A one-dimensional cluster ABC with contact forces

The real line holds one particle A of mass 9, one particle B of mass 1 and one particle C of mass 4. H = Σpᵢ²/2mᵢ + Σgᵢⱼδ(xᵢ − xⱼ) over three pairs (ħ = 1), where g(AB) = −2, g(AC) = 0 and g(BC) = −3. Is ABC stable, and where is the bottom E of its spectrum?

Decimal bounds, including those on the margin of stability, are rounded outwards (lower ones down, upper ones up). Percentages come from the printed bounds.

A pair of reduced mass μ has the cusp exp(−κ|x|), with κ = −μg: κ(AB) = 2 × 9/10 = 9/5, κ(AC) = 0 × 36/13 = 0 and κ(BC) = 3 × 4/5 = 12/5. So AB is bound at −½ × 9/5 × 2 = −9/5 and BC is bound at −½ × 12/5 × 3 = −18/5.

Hall–Post: the internal kinetic energy is the sum of the pairs' relative ones with weights (mᵢ + mⱼ)/14, and each weight divides that pair's energy. That gives E ≥ −(9/5)/(5/7) − (18/5)/(5/14) = −63/5 = −12.6000.

Barta: E is at least the least Hψ/ψ of any positive ψ. The product ψ of the three cusps cancels every δ, and decays in each gap at the rate a = Σκ of the pairs spanning it. With vᵢ = −∂ᵢ ln ψ/mᵢ, the three orderings up to reflection have
ordering | a | v | Hψ/ψ = −Σ½mv² | probability
ABC | 9/5, 12/5 | −1/5, −3/5, 3/5 | −9/50 − 9/50 − 18/25 = −27/25 | 1/2
ACB | 9/5, 21/5 | −1/5, −3/5, 21/5 | −9/50 − 18/25 − 441/50 = −243/25 | 2/7
BAC | 21/5, 12/5 | −21/5, 1/5, 3/5 | −441/50 − 9/50 − 18/25 = −243/25 | 3/14
The least value, in ACB and BAC, proves E ≥ −243/25 = −9.7200. The probabilities go as 1/Πa, and averaging gives E ≤ −27/5 = −5.4000.

The v need not be a gradient. Squaring ∂ᵢ + mᵢvᵢ proves E ≥ −max Σ½mv² whenever the separation speeds of two neighbours, before and after their exchange, add up to at least −2g: 4 for AB, 0 for AC and 6 for BC. The optimum rounds to this, with v reversed and negated in mirror images.
ordering | v | Σ½mv²
ABC | −0.66, −0.41, 1.57 | 6.97405
ACB | −0.19, −0.46, 3.56 | 6.92245
BAC | −3.56, 0.19, 0.46 | 6.92245
In ACB, for instance, AC has −0.27 + 0.27 = 0 with CAB and CB has 4.02 + 1.98 = 6 with ABC. Hence E ≥ −6.97405.

For an upper bound, let the rate in a gap depend freely on the two groups that it separates: a = 3.2 for A–BC, 3.8 for B–AC and 3.8 for C–AB.
ordering | probability, rounded to sum to 1 | v | Σ½mv² | contacts Σga
ABC | 0.3519 | −16/45, −0.6, 0.95 | 2.554 | −6.4 − 11.4 = −17.8
ACB | 0.3519 | −16/45, −0.15, 3.8 | 7.834 | −11.4
BAC | 0.2962 | −3.8, 0, 0.95 | 9.025 | −7.6
The unrounded entries give E ≤ −6.1968, and sums of 3, 8 and 24 such functions give −6.3122, −6.3679 and −6.3803 (0.62 s).

Against E ≤ −6.3803, relative gaps are 97% for Hall–Post, 52% for Barta and 8.7% for the unrounded v, whose bound is −6.9341 (8 ms). Uncertified, the optimum's multipliers (and the trial state) give probability 0.400 (0.358) to ACB, 0.374 (0.324) to BAC and 0.226 (0.318) to ABC, while ⟨δ⟩ is 2.66 (2.35) for AB, 1.38 (2.06) for AC and 2.85 (2.69) for BC.

Thresholds are −18/5 for A + BC, −9/5 for C + AB and 0 for B + AC. So ABC is stable, by at least 2.7803 and at most 3.3341, against A + BC.